Concavity between exact solutions for a linear rotor in an axial field

(a) A linear rotor has H = L² + V with V = −(13/2) cos θ − cos²θ, in units of its rotational constant. E₀ is its lowest energy with L_z = 1. Enclose E₀ using nearby potentials whose lowest states are known in closed form.
(b) As in (a), with V = −13 cos θ − 4 cos²θ.

Bounds, including those on roots, are rounded outwards (lower ones down, upper ones up). Gaps and percentages come from the rounded numbers as printed.

(a) Writing ψ = f(θ) sin θ e^(iϕ) turns H into −∇² + V on f, where ∇²f = f″ + 3f′ cot θ, with weight sin³θ, and V gains the constant 2. With c = cos θ ∈ [−1, 1] and the constant 2 included, V = −c² − 13c/2 + 2.

Let λ be the coefficient of c in V, here −13/2. The lowest level E(λ) is a minimum of linear functions, so it is concave. With φ = e^c,
  Hφ = [(λ + 4)c + 1]φ
  H(cφ) = [(λ + 6)c² + 5c − 2]φ
  H(c²φ) = [(λ + 8)c³ + 11c² − 4c − 2]φ
  H(c³φ) = [(λ + 10)c⁴ + 19c³ − 6c² − 6c]φ
At λ = −2N − 4, H keeps polynomials of degree N in c, times φ. The N + 1 eigenfunctions so found have at most N nodes in 0 < θ < π, so they are the lowest.

N = 0, λ = −4: E = 1.

N = 1, λ = −6: the matrix [[1, −2], [−2, 5]] has the characteristic polynomial E² − 6E + 1, with lowest root 3 − 2√2, between 0.1715 and 0.1716.

N = 2, λ = −8: the matrix [[1, −2, −2], [−4, 5, −4], [0, −2, 11]] has the characteristic polynomial E³ − 17E² + 55E + 57, with lowest root between −0.8191 and −0.819.

N = 3, λ = −10: the matrix [[1, −2, −2, 0], [−6, 5, −4, −6], [0, −4, 11, −6], [0, 0, −2, 19]] has the characteristic polynomial E⁴ − 36E³ + 354E² − 556E − 2643, with lowest root between −1.9209 and −1.9208.

The chord from N = 1 to 2 lies under the curve, so E₀ ≥ (3/4)(0.1715) + (1/4)(−0.8191) ≥ −0.0762. The chord from N = 3 to 2, continued, lies over it: E₀ ≤ (7/4)(−0.819) − (3/4)(−1.9209) ≤ 0.0075. The chord from N = 0 to 1, continued, lies over it: E₀ ≤ (5/4)(0.1716) − (1/4)(1) ≤ −0.0355.

A trial state does better. Take f = 1 + 5c/3 + c², so that f′ = (−2c − 5/3) sin θ. Averaging over the normalized measure, ⟨cⁿ⁺²⟩/⟨cⁿ⟩ = (n + 1)/(n + 5) and odd moments vanish, so ⟨c²⟩ = 1/5, ⟨c⁴⟩ = 3/35 and ⟨c⁶⟩ = 1/21. Then
  norm = ⟨c⁴ + 10c³/3 + 43c²/9 + 10c/3 + 1⟩ = 3/35 + 43/45 + 1 = 643/315
  kinetic = ⟨−4c⁴ − 20c³/3 + 11c²/9 + 20c/3 + 25/9⟩ = −12/35 + 11/45 + 25/9 = 844/315
  potential = ⟨−c⁶ − 59c⁵/6 − 220c⁴/9 − 499c³/18 − 118c²/9 + c/6 + 2⟩ = −1/21 − 44/21 − 118/45 + 2 = −871/315
and E₀ ≤ (844/315 − 871/315)/(643/315) = −27/643 < −0.0419.

So −0.0762 ≤ E₀ ≤ −0.0419, a gap of 0.46% of the height above the bottom of the well (7.44). Numerically (uncertified) E₀ ≈ −0.06335. On the same scale the lower bound misses it by 0.17%, and the upper bounds 0.0075, −0.0355 and −0.0419 by 0.95%, 0.37% and 0.29%.

(b) With c = cos θ ∈ [−1, 1] and the constant 2 included, V = −4c² − 13c + 2.

Let λ be the coefficient of c in V, here −13. With φ = e^(2c),
  Hφ = [(λ + 8)c − 2]φ
  H(cφ) = [(λ + 12)c² + 2c − 4]φ
  H(c²φ) = [(λ + 16)c³ + 8c² − 8c − 2]φ
  H(c³φ) = [(λ + 20)c⁴ + 16c³ − 12c² − 6c]φ
At λ = −4N − 8, H keeps polynomials of degree N in c, times φ.

N = 0, λ = −8: E = −2.

N = 1, λ = −12: the matrix [[−2, −4], [−4, 2]] has the characteristic polynomial E² − 20, with lowest root −2√5, between −4.4722 and −4.4721.

N = 2, λ = −16: the matrix [[−2, −4, −2], [−8, 2, −8], [0, −4, 8]] has the characteristic polynomial E³ − 8E² − 68E + 288, with lowest root between −7.1485 and −7.1484.

N = 3, λ = −20: the matrix [[−2, −4, −2, 0], [−12, 2, −8, −6], [0, −8, 8, −12], [0, 0, −4, 16]] has the characteristic polynomial E⁴ − 24E³ − 36E² + 2528E − 4800, with lowest root between −9.9595 and −9.9594.

The chord from N = 1 to 2 lies under the curve, so E₀ ≥ (3/4)(−4.4722) + (1/4)(−7.1485) ≥ −5.1413. The chord from N = 3 to 2, continued, lies over it: E₀ ≤ (7/4)(−7.1484) − (3/4)(−9.9595) ≤ −5.04. The chord from N = 0 to 1, continued, lies over it: E₀ ≤ (5/4)(−4.4721) − (1/4)(−2) ≤ −5.0901.

A rough trial state does no better. Take f = 1 + 4c + 4c², so that f′ = (−8c − 4) sin θ. Averaging over the normalized measure, ⟨cⁿ⁺²⟩/⟨cⁿ⟩ = (n + 1)/(n + 5) and odd moments vanish, so ⟨c²⟩ = 1/5, ⟨c⁴⟩ = 3/35 and ⟨c⁶⟩ = 1/21. Then
  norm = ⟨16c⁴ + 32c³ + 24c² + 8c + 1⟩ = 48/35 + 24/5 + 1 = 251/35
  kinetic = ⟨−64c⁴ − 64c³ + 48c² + 64c + 16⟩ = −192/35 + 48/5 + 16 = 704/35
  potential = ⟨−64c⁶ − 336c⁵ − 480c⁴ − 280c³ − 60c² + 3c + 2⟩ = −64/21 − 288/7 − 12 + 2 = −1138/21
and E₀ ≤ (704/35 − 1138/21)/(251/35) = −3578/753 < −4.7516.

So −5.1413 ≤ E₀ ≤ −5.0901, a gap of 0.43% of the height above the bottom of the well (11.9). Numerically (uncertified) E₀ ≈ −5.12569. On the same scale the lower bound misses it by 0.13%, and the upper bounds −5.0400, −5.0901 and −4.7516 by 0.72%, 0.30% and 3.1%.